A two-dimensional donor in a disc with a magnetic field: Temple and Lehmann bounds

In effective atomic units, H = ½(−i∇ + A)² − 2/r acts in the 2D continuum region r < 6, with ψ = 0 at r = 6. The vector potential A_φ = 0.025r describes a uniform field B = 0.05. States go as e^(imφ). Enclose E, the lowest level with m = −3. Levels are counted within that sector.

Bounds, including intermediate ones, are rounded outwards (lower ones down, upper ones up). Gaps and percentages come from the printed numbers.

If E < ρ ≤ E₂, the second level, then (H − E)(H − ρ) ≥ 0. That gives Temple's E ≥ ⟨H⟩ − variance/(ρ − ⟨H⟩) whenever ⟨H⟩ < ρ. Here ½(m/r + A_φ)² = 4.5/r² − 0.075 + 0.0003125r². The terms −0.075 + 0.0003125r² are at least −0.075. Removing the wall at r = 6 lowers every level, to the Coulomb level n = 3 + 3/2 = 9/2, so E₂ ≥ −2²/(2·4.5²) − 0.075 ≥ −0.1738. A share 0.35 of the kinetic energy holds −2/r above its level n = 7/2, −(8/49)/0.35. The other 0.65 sees the empty cavity, whose second level exceeds 1.323, so E₂ ≥ 0.65·1.323 − (8/49)/0.35 − 0.075 ≥ 0.3184. The tangent 2/r ≤ (5/2)/r² + 2/5 turns the empty cavity's Bessel order 3 into 2. That function's second positive zero exceeds 8.417, so E₂ ≥ 8.417²/72 − 2/5 − 0.075 ≥ 0.5089. Rounding down, take ρ = 0.5.

Put r = 6x and write the radial function as r³ f(x). On 0 < x < 1,
  Hf = [−100x f″ − 700f′ − (2400 + 540x − 81x³)f]/(7200x).
The measure is x⁷ dx, and f needs f(1) = 0. The first three basis functions are
  f₁ = 1 − x,  Hf₁ = −(17/72)/x + 31/120 + (3/40)x + (9/800)x² − (9/800)x³
  f₂ = x − x²,  Hf₂ = −(7/72)/x − 1/9 + (31/120)x + (3/40)x² + (9/800)x³ − (9/800)x⁴
  f₃ = x² − x³,  Hf₃ = −2/9 + (1/24)x + (31/120)x² + (3/40)x³ + (9/800)x⁴ − (9/800)x⁵
i, j | ⟨fᵢ, fⱼ⟩ | ⟨fᵢ, Hfⱼ⟩ | ⟨Hfᵢ, Hfⱼ⟩
1, 1 | 1/360 | 7387/33264000 | ≈6.53860021e-4
1, 2 | 1/495 | 53/185328 | ≈7.77112896e-4
2, 2 | 1/660 | 8069/23587200 | ≈9.33286221e-4
1, 3 | 1/660 | 7159/23587200 | ≈8.70854697e-4
2, 3 | 1/858 | 115373/324324000 | ≈0.00105611147
3, 3 | 1/1092 | 213461/576576000 | ≈0.00120671585

Alone, f₁ has ⟨H⟩ = 7387/92400 ≈ 0.0799 and variance 0.2290. Subtracting 0.2290/0.4201 ≈ 0.5451 gives E ≥ −0.466.
The 2×2 secular equation ε² − 1.02916ε − 0.0455954 ≈ 0 has roots −0.042544 and 1.0718 (rounded up), so E ≤ −0.042544. Lehmann's vector, which maximizes the Temple bound, is near
  f = 5f₁ − 4f₂ = 5 − 9x + 4x²,
  Hf = −(19/24)/x + 125/72 − (79/120)x − (39/160)x² − (81/800)x³ + (9/200)x⁴,
with ⟨H⟩ ≈ −0.03214 and variance 0.01407. Subtracting 0.01407/0.5321 ≈ 0.02644 gives E ≥ −0.0586.
The 3×3 secular equation ε³ − 3.30635ε² + 1.49267ε + 0.0894366 ≈ 0 has roots −0.053479, 0.60765 and 2.7522 (rounded up), so E ≤ −0.053479. Lehmann's vector is near
  f = 20f₁ − 29f₂ + 11f₃ = 20 − 49x + 40x² − 11x³,
  Hf = −(137/72)/x + 107/18 − (83/15)x + (107/120)x² + (219/800)x³ + (9/20)x⁴ − (99/800)x⁵,
with ⟨H⟩ ≈ −0.050444 and variance 0.002420. Subtracting 0.002420/0.5504 ≈ 0.004397 gives E ≥ −0.05485.

More polynomials close the gap, which is given relative to Δ = E₂ − E ≈ 0.639:
functions | Ritz upper | Temple with Ritz's vector | Lehmann lower | gap/Δ | seconds
1 | 0.08 | −0.47 | −0.47 | 0.86 | 0.001
2 | −0.042 | −0.109 | −0.059 | 0.027 | 0.002
3 | −0.0534 | −0.0593 | −0.0548 | 0.0022 | 0.004
4 | −0.053958 | −0.054129 | −0.054022 | 1.0e-4 | 0.004
6 | −0.0539663207 | −0.0539663336 | −0.0539663257 | 7.8e-9 | 0.008

The lower bound that each floor gives, with three functions (the last is min Hψ/ψ for a polynomial with one node):
floor | ρ | Lehmann
free atom | −0.1738 | no bound
shared kinetic energy | 0.3184 | −0.05613
inverse-square tangent | 0.5089 | −0.05473
local energy | 0.584 | −0.05408
At ρ = 0.5, raising the lower bound from −0.0548 to −0.0539663257 closes 60% of the 3-function gap.

The sector's lowest level of H + g/r is concave in g, with slope ⟨1/r⟩. Local-energy bounds put it above −0.02490 at g = 0.1, above −0.08326 at g = −0.1 and below −0.05396 at g = 0. The two chords give 0.2906 ≤ ⟨1/r⟩ ≤ 0.2930.